Barta's bound for the Heisenberg model on an 11-site fragment of the simple cubic lattice

For 11 spins 1/2, H = Σ Sᵢ·Sⱼ over 17 bonds: 1–2, 1–4, 1–7, 2–5, 2–8, 3–4, 3–9, 4–5, 4–10, 5–11, 6–7, 6–9, 7–8, 7–10, 8–11, 9–10, 10–11. Bound the lowest energy E with total Sᶻ = 1/2, and the step from E to the lowest energy with Sᶻ = 3/2.

Bounds are rounded outwards (lower ones down, upper ones up) unless marked “about”. Errors and the step's range come from the printed bounds.

Rotating the sublattice {2,4,7,9,11} by π about z (Marshall) makes every exchange element −1/2, so E ≥ min Hψ/ψ for any ψ > 0 on the 462 configurations with 5 spins down. By Lieb–Mattis the ground state has spin (6 − 5)/2 = 1/2, so E is its energy. If a counts antiparallel bonds, ψ = 1 has Hψ/ψ = 4.25 − a. As a is at most 17 and averages 17×2×5×6/(11×10) = 102/11, −12.75 ≤ E ≤ −5.022.

Take ψ = tᵃ with t = 1.29. Exchanging an antiparallel bond's spins adds −½t^(the change in a) to the diagonal energy. The worst configuration at each a:
a | configurations | down spins of the worst | Hψ/ψ
17 | 1 | {2,4,7,9,11} | −4.25 − ½(2t⁻³ + 7t⁻⁴ + 6t⁻⁵ + 2t⁻⁶) ≥ −7.037
15 | 2 | {1,3,5,8,10} | −3.25 − ½(t⁻¹ + 3t⁻³ + 7t⁻⁴ + 3t⁻⁵ + t⁻⁶) ≥ −6.129
14 | 6 | {1,5,8,9,10} | −2.75 − ½(2t + 2t⁻² + 5t⁻³ + 5t⁻⁴) ≥ −6.709
13 | 9 | {4,5,7,8,9} | −2.25 − ½(4 + 2t⁻¹ + 4t⁻² + 3t⁻³) ≥ −6.926
12 | 31 | {2,4,7,9,10} | −1.75 − ½(t⁵ + 4t⁻¹ + 4t⁻² + 2t⁻³ + t⁻⁴) ≥ −6.935
11 | 66 | {2,4,9,10,11} | −1.25 − ½(t⁶ + t + 1 + 2t⁻¹ + 4t⁻² + t⁻³ + t⁻⁴) ≥ −7.090
10 | 82 | {1,2,9,10,11} | −0.75 − ½(2t² + 4t + 4) ≥ −6.995
9 | 105 | {1,2,4,9,10} | −0.25 − ½(2t³ + 2t² + 2t + 2 + t⁻¹) ≥ −6.739
8 | 85 | {1,4,7,10,11} | 0.25 − ½(t⁵ + t⁴ + 2t² + 2t + 2) ≥ −6.875
7 | 48 | {4,5,9,10,11} | 0.75 − ½(t⁶ + 2t⁴ + t³ + t + 1 + t⁻¹) ≥ −6.930
6 | 22 | {3,4,5,10,11} | 1.25 − ½(t⁵ + 3t⁴ + 2t) ≥ −5.980
5 | 5 | {1…5} | 1.75 − ½(t⁶ + t⁵ + 2t⁴ + t³) ≥ −6.183
So E ≥ −7.090. Raising t worsens the row a = 11, and lowering it a = 17. Numerically, those values of a hold 15% and 22% of the true state's weight.

For comparison, H is the sum of the stars of 3 and 4 bonds around {2,4,7,9,11}, with the minima −(3 + 2)/4 and −(4 + 2)/4, so E ≥ −3×1.25 − 2×1.5 = −6.75.

The eigenvector certifies −6.39165 ≤ E ≤ −6.39164. Barta's and Rayleigh's bounds, each optimized, with parameters counted after symmetry and errors relative to that upper end:
  tᵃ (1 parameter): −7.066 (11%) and −6.199 (3.0%)
  a factor per bond and site (17 parameters): −6.763 (5.8%) and −6.293 (1.5%)
  + pairs at distance 2 (31 parameters, 0.1 s): −6.674 (4.4%) and −6.343 (0.76%)
  + all pairs (33 parameters): −6.668 (4.3%) and −6.346 (0.71%)
Rayleigh's best t is about 1.357, and at its unrounded value Barta's bound is about −8.6.

With 4 spins down, such functions give [−5.696, −5.45]. So by them alone the step lies between −5.696 + 6.346 = 0.65 and −5.45 + 6.668 = 1.218. That sector's eigenvector certifies [−5.46325, −5.46324], and the two eigenvectors narrow the difference to [0.92839, 0.92841].